Temple's bound for Li₃He₃H¹⁵⁺ as a piece of the simple cubic lattice

Nuclei 1–7, of charges 2, 3, 2, 1, 3, 3, 2, are fixed at (0,1,0), (0,1,1), (1,0,2), (1,1,1), (1,1,2), (1,2,1) and (2,2,1), in units of 0.8. An electron in ℝ³, at distances r₁, …, r₇ from them, has H = −½Δ − 2/r₁ − 3/r₂ − 2/r₃ − 1/r₄ − 3/r₅ − 3/r₆ − 2/r₇ in atomic units. We enclose its ground energy E from a trial function's mean ⟨H⟩ and variance σ².

Bounds are rounded outwards (lower ones down, upper ones up), and gaps come from the printed numbers. Each basis's ⟨H⟩ and Eckart's numerator are rounded up, and ρ and Eckart's denominator down.

The point group C₃ makes the sites within {1,3,7} and {2,5,6} equivalent. The distances, which the sums use unrounded, are
site | to 1 | to 2 | to 3 | to 4 | to 5 | to 6 | to 7 | others' charge/distance, summed | ⟨H⟩ in its 1s orbital
1 | 0 | 0.8 | 1.96 | 1.13 | 1.79 | 1.39 | 1.96 | 10.5 | −12.0
2 | 0.8 | 0 | 1.39 | 0.8 | 1.13 | 1.13 | 1.79 | 11.6 | −16.0
4 | 1.13 | 0.8 | 1.13 | 0 | 0.8 | 0.8 | 1.13 | 16.6 | −11.8

The ground state has no node, so the group leaves it unchanged, and all trial functions below are invariant too. If ρ is at most the next level of that symmetry, then ⟨(H−E)(H−ρ)⟩ ≥ 0, so E ≥ ⟨H⟩ − σ²/(ρ − ⟨H⟩) once ⟨H⟩ < ρ. Birman–Schwinger with N Sturmian shells on each of the 7 sites and a bounded tail certifies these floors under the first three such levels:
N | lowest | second | third | time
2 | −27.1 | −22.4 | −19.2 | 20 ms
4 | −18.7 | −13.4 | −12.9 | 30 ms
6 | −17.9 | −12.4 | −11.7 | 90 ms
8 | −17.8 | −12.3 | −11.5 | 0.3 s
11 | −17.70 | −12.27 | −11.45 | 3.1 s
So take ρ = −12.3.

As a first trial function u, add up
e^(−4rᵢ²) + e^(−25rᵢ²) for i = 1,3,7;
e^(−0.8rᵢ²) + 10e^(−4rᵢ²) + 7e^(−25rᵢ²) for i = 2,5,6;
e^(−0.8r₄²) + 8e^(−4r₄²).
With T = −½Δ and V = T − H, normalized u has ⟨T⟩ = 3.09, ⟨V⟩ = 20.36, ‖Tu‖² = 42.0, 2⟨Tu,Vu⟩ = 196.9 and ⟨V²⟩ = 470.6. So ⟨H⟩ is in [−17.27, −17.26] and σ² = ‖Hu‖² − ⟨H⟩² ≈ 42.0 − 196.9 + 470.6 − 298.2, from unrounded integrals, is at most 17.5, which gives E ≥ −17.27 − 17.5/4.96 ≥ −20.8.

Now give each site Gaussians with exponents 0.2×2.5ʲ, j = 0–31 for s, 1–10 for p, 1–6 for d and 2–4 for f, and keep their combinations of that symmetry; the interval integrals take 12 s. Temple uses the Ritz vector, and Lehmann's bound is Temple's maximized over the basis, which grows in j or in angular momentum, whichever gives the smaller σ². The split is the percentage of σ² within 0.04 of a site, from 0.04 to 0.4, and beyond 0.4 (uncertified).
basis | size | ⟨H⟩ | σ² ≤ | split | Temple | Lehmann | its gap/(−E)
s, j≤3 | 12 | −17.11 | 20.6 | 34/51/15 | −21.4 | −19.8 | 15%
s, j≤6 | 21 | −17.44 | 15.3 | 73/17/10 | −20.5 | −19.2 | 10%
s, j≤10 | 33 | −17.461 | 5.21 | 50/20/30 | −18.48 | −18.28 | 4.6%
sp, j≤10 | 103 | −17.660 | 2.52 | 95/2/3 | −18.14 | −17.95 | 1.6%
sp, j≤15 | 118 | −17.6606 | 0.358 | 71/10/19 | −17.728 | −17.714 | 0.30%
sp, j≤20 | 133 | −17.6606 | 0.135 | 23/27/50 | −17.686 | −17.679 | 0.10%
spd, j≤20 | 199 | −17.66432 | 0.0292 | 88/5/7 | −17.6698 | −17.6696 | 0.030%
spd, j≤25 | 214 | −17.66432 | 0.00636 | 45/22/33 | −17.6656 | −17.6654 | 0.0061%
spdf, j≤25 | 265 | −17.664386 | 0.00316 | 83/7/10 | −17.66498 | −17.66496 | 0.0032%
spdf, j≤31 | 283 | −17.664386 | 0.000747 | 26/31/43 | −17.66453 | −17.66451 | 0.00070%
In the last row Temple's bound is 0.000747/5.36 ≈ 0.00014 under ⟨H⟩, and beats the Sturmian floor −17.70.

Raising the top exponent from 1907 to 186265 divides σ² by 7.0 and lifts Temple's bound by 0.41, while the unrounded ⟨H⟩ moves by 5×10⁻⁵. A missing cusp costs variance in proportion to (charge × ψ)² at the site. The best ψ has |ψ| = 0.23 at {1,3,7}, |ψ| = 1.5 at {2,5,6} and |ψ| = 0.84 at {4}, which, counting every site, predicts shares of 1%, 98% and 1%; within 0.04 of the sites, the row sp, j≤10 has 1%, 98% and 1%. In the row s, j≤6, Lehmann's vector cuts Temple's error, measured from −17.664386, 1.8-fold although only 73% of it is the wanted state; 22% is the last row's second Ritz state, at −12.2.

Leaving out some of the 283 functions moves the two unrounded bounds as follows:
left out | ⟨H⟩ rises by | Lehmann falls by
j>10 | 4.8×10⁻⁵ | 0.23
exponents up to 0.5 | 5.8×10⁻⁷ | 3.8×10⁻⁶
p | 0.0074 | 0.049
d | 0.0021 | 0.0051
f | 5.7×10⁻⁵ | 0.00042
those on {1,3,7} | 0.0054 | 0.012
those on {2,5,6} | 0.37 | 0.64
those on {4} | 0.0052 | 0.026

The second level's floor from N = 2, −22.4, is under E itself and can't serve as ρ. With ρ = −13.4 from N = 4, Temple's last gap would be 0.00018 in place of 0.00014. Ignoring symmetry, ρ couldn't exceed the first excited level, about −15.38 (uncertified), which would widen the gap at least 2.3-fold. Lehmann's method with two levels under ρ = −11.5 gives E ≥ −17.66450. Its floor for the second level of this symmetry, with the second Ritz value, puts that level in [−12.2490, −12.2474], which is [5.4153, 5.4171] above E. By Eckart's inequality, at most (⟨H⟩ − E)/(ρ − E) ≤ 0.00012/5.36 ≤ 2.3×10⁻⁵ of the last Ritz vector's squared norm lies outside the true state. Altogether −17.6645 ≤ E ≤ −17.664386.